Enclosing the natural occupation numbers of 2H-1,2,3-triazole

2H-1,2,3-Triazole, C₂H₃N₃, is the planar ring N–NH–N–CH–CH, numbered 1 to 5 in that order. The ring atoms lie on a circle in the yz plane, with z pointing from its centre to N2 and numbers increasing from +z towards +y, and outside bonds are radial. Its bonds, and their symmetric copies, are N1–N2 = 1.32, N3–C4 = 1.32, C4–C5 = 1.43, N–H = 1.01 and C–H = 1.09 Å. Ĥ is the Coulomb Hamiltonian of 6 π electrons (30 more are frozen) in 5 orbitals: π₁² π₂² π₃² of Hartree–Fock (RHF) in cc-pVDZ, and the 2 virtual π combinations closest to the STO-3G space. Its rounded integrals define a finite-basis problem, not the continuum one. Energies are in mEh, with totals counted from E(RHF) = −240.788 Eh. The Fock levels are π₁ −646 (44% on N2), π₂ −393 (38% each on N1 and N3), π₃ −379 (35% on N2), π₄ 231 (30% each on N1 and N3) and π₅ 325 (38% each on C4 and C5). Percentages are uncertified weights of orbitals on atoms and, below, of vectors in excitations i → a of the RHF determinant (only the largest are listed).

ψ is the lowest of 28 ¹A₁ states (in C₂v), and n₁ ≥ … ≥ n₅ are the eigenvalues of its spin-summed one-electron density matrix. Given sharp floors L under its energy and β under the next level, bound them from the energies E and occupations of trial states φ: the normalized Møller–Plesset wavefunctions through a given order. Bounds are rounded outwards. Widths are taken from the printed bounds; other table entries, intermediate steps and diagnostics use unrounded values.

As an exception, sums of occupations come from their rounded bounds. The margin (±) from Weyl's inequality is rounded up.

The second ¹A₁ level (54% π₃ → π₄), rounded down, is β = 249. A verified Cholesky factorization of Ĥ − β plus a rank-one term proves that only ψ lies below it (this step needs the whole matrix, and is not timed below). A converged Temple bound gives L ≈ −56.799. By Eckart, the angle between φ and ψ has sin²θ ≤ (E − L)/(β − L). Half of any orbital's occupation is a probability, sin²α, and no measurement separates two states by more than their angle, so α moves by at most θ. By min–max this holds for each n_k.

Order 2 lies 2.2194 above L, so θ ≤ arcsin √(2.2194/305.799) ≈ 0.08530. Its n₄ = 0.0572 has α = 0.1699, so ψ's lies between 2 sin²(0.1699 − θ) and 2 sin²(0.1699 + θ), in [0.014, 0.128]. Its n₃ = 1.9513 has α = 1.4141, so ψ's lies between 2 sin²(1.4141 − θ) and 2 sin²(1.4141 + θ), in [1.885, 1.990]. Weyl's inequality with the trace distance gives only n₄ = 0.0572 ± 0.171, which does not even prove it positive. The last column divides by the uncertified true n₄ = 0.0822.
φ | dimension | ms to find φ | E − L | θ ≤ | true θ (uncertified) | n₃ of φ | of ψ | n₄ of φ | of ψ | width/n₄
RHF | 1 | <0.1 | 56.8 | 0.446 | 0.26 | 2 | [1.628, 2] | 0 | [0, 0.372] | 4.5
order 1 | 16 | 0.1 | 10.1 | 0.183 | 0.12 | 1.9750 | [1.831, 2] | 0.0308 | [0, 0.183] | 2.2
order 2 | 28 | 0.2 | 2.22 | 0.0853 | 0.055 | 1.9513 | [1.885, 1.990] | 0.0572 | [0.014, 0.128] | 1.4
order 3 | 28 | 0.2 | 0.528 | 0.0416 | 0.027 | 1.9381 | [1.906, 1.964] | 0.0707 | [0.043, 0.105] | 0.75
order 4 | 28 | 0.3 | 0.130 | 0.0206 | 0.014 | 1.9316 | [1.915, 1.946] | 0.0771 | [0.062, 0.094] | 0.39
order 6 | 28 | 0.3 | 0.00763 | 0.00500 | 0.0034 | 1.9271 | [1.9232, 1.9308] | 0.0812 | [0.0772, 0.0852] | 0.097
order 8 | 28 | 0.4 | 0.000377 | 0.00111 | 0.00075 | 1.9261 | [1.9253, 1.9270] | 0.0820 | [0.0810, 0.0829] | 0.023

With order 8's θ ≤ 0.00111:
occupation | φ's natural orbital | in φ | α | in ψ
n₁ | 81% π₁ | 1.9869 | 1.4899 | [1.98657, 1.98729]
n₂ | 81% π₃ | 1.9524 | 1.4158 | [1.9516, 1.9531]
n₃ | 100% π₂ | 1.9261 | 1.3774 | [1.9253, 1.9270]
n₄ | 100% π₄ | 0.0820 | 0.2039 | [0.0810, 0.0829]
n₅ | 100% π₅ | 0.0526 | 0.1629 | [0.0518, 0.0534]

The weak occupations, from n₄ on, add up to [0.1328, 0.1363], while 6 less the others gives [0.1326, 0.1366]. Between 0.02 and 1.98, a common rule for choosing active orbitals, lie n₂ to n₅, and provably no others. Lowering L by 0.1 would widen n₄ to [0.068, 0.097], by 1 to [0.042, 0.134] and by 10 to [0.001, 0.279].